The ground-state spin of Ni₆Cr₆ as a 12-site fragment of the kagome lattice

Sites 1, 3, 6, 7, 10, 12 are Ni²⁺ (s = 1); sites 2, 4, 5, 8, 9, 11 are Cr³⁺ (s = 3/2). H = Σ J Sᵢ·Sⱼ over 16 bonds (model values, cm⁻¹):
J = 12 on 4–5, 8–9
J = 8 on 1–2, 1–3, 2–3, 3–4, 3–5, 4–6, 5–7, 6–8, 7–9, 8–10, 9–10, 10–11, 10–12, 11–12
Without diagonalizing, which total spin from 0 to 15 has the least energy E(S)? M is the total Sᶻ.

Bounds are rounded outwards (lower ones down, upper ones up). Differences and the percentage come from the printed bounds.

Lieb–Mattis fails on the loop 1–2–3–1, with its 3 antiferromagnetic bonds. A best collinear state turns 2, 4, 7, 8, 11 down and frustrates 1–3, 3–5, 9–10, 10–12, for an energy −214 + 2×40 = −134 and |M| = 1. Others tie with it at |M| = 0. A matrix-product state certifies E(0) ≤ −197.53. Any sector with a lower bound above that is out.

Split H − 25.6M into solvable pieces, whose minima add up to a lower bound. S(A) sums the spins on the sites A, and a ⊗ b → c gives the sizes of two spins and of their sum. M′ is a piece's own M:
  0.8 S₄·S₅ − 1.6M′ is least at 3/2 ⊗ 3/2 → 1: 0.8×(−2.75) − 1.6×1 = −3.8; likewise S₈·S₉
  6.4 S₄·S₆ − 9.6M′ is least at 3/2 ⊗ 1 → 1/2: 6.4×(−2.5) − 9.6×(1/2) = −20.8; likewise S₅·S₇, S₆·S₈ and S₇·S₉
  1.6 S₄·S(5,6) − 3.2M′ is least at 3/2 ⊗ 5/2 → 1: 1.6×(−5.25) − 3.2×1 = −11.6; likewise S₅·S(4,7), S₈·S(6,9) and S₉·S(7,8)
  4 S(1,2,3)² − 17.6M′ is least at spin 3/2: 4×3.75 − 17.6×(3/2) = −11.4; likewise S(10,11,12)²
  4 S(3,4,5)² − 8M′ is least at spin 0: 4×0 − 8×0 = 0; likewise S(8,9,10)²
Bonds in several pieces get their full J: 8 + 2×1.6 + 0.8 = 12 on 4–5; 6.4 + 1.6 = 8 on 4–6 (and bonds equivalent by symmetry). The pieces' fields total 17.6 on 1, 2, 11, 12; 17.6 + 8 = 25.6 on 3, 10; 9.6 + 8 + 2×3.2 + 1.6 = 25.6 on 4, 5, 8, 9; 2×9.6 + 2×3.2 = 25.6 on 6, 7. The field missing on single spins costs at most 2×8×1 + 2×8×(3/2) = 40. Subtract the squares' s(s+1) terms, 138. The sum is −2×3.8 − 4×20.8 − 4×11.6 − 2×11.4 − 40 − 138 = −338, so at M = S, E(S) ≥ −338 + 25.6S. That reaches −197.53 at S ≈ 5.49, and excludes S ≥ 6.

A moment bound minimizes ⟨H⟩ requiring only ⟨O†O⟩ ≥ 0 for spin polynomials O of a given degree (at degree 3, scalars and vectors on connected sites), and that S² acts as S(S+1) in the moments used. Optimality adds two facts about a sector's lowest state: ⟨[H, Sᵢ·Sⱼ×Sₖ]⟩ = 0, and ⟨[O, [H, O]]⟩ ≥ 0 for O = Σ c Sᵢ·Sⱼ. Certified bounds on E(S) (costs are for S = 0), with a dash where one wasn't run:
S | multiplets | degree 1 (24 moments, <0.1 s) ≥ | degree 2 (651, 1 s) ≥ | + optimality (651, 2 s) ≥ | + degree 3 (1710, 6 s) ≥ | trial ≤
0 | 13,825 | −248.53 | −204.89 | −204.18 | −199.47 | −197.53
1 | 38,367 | −250.25 | −202.60 | −201.80 | −198.33 | −196.40
2 | 54,680 | −248.36 | −197.36 | – | – | –
3 | 60,418 | −243.94 | −189.49 | – | – | –
4 | 56,451 | −237.02 | −179.04 | – | – | –
5 | 46,011 | −227.63 | −166.06 | – | – | –
The spins not listed are already excluded.

Degree 1 removes none; degree 2 removes S = 2 to 5; optimality removes none; degree 3 removes none. E(0) is enclosed to 1.94 cm⁻¹ (0.98% of 197.53). The bounds don't decide between S = 0 and 1. The trial energy for S = 1 is 1.13 cm⁻¹ above that for 0, and E(1) is enclosed to 1.93.

Uncertified, symmetrized ⟨Sᵢ·Sⱼ⟩ at S = 0 in the last relaxation (trial state in brackets), for one bond of each symmetry class: −2.23 (−2.50) on 1–2, 0.41 (0.63) on 1–3, −1.68 (−1.58) on 2–3, −0.46 (−0.52) on 3–4, −2.89 (−2.76) on 4–5, −1.86 (−1.86) on 4–6.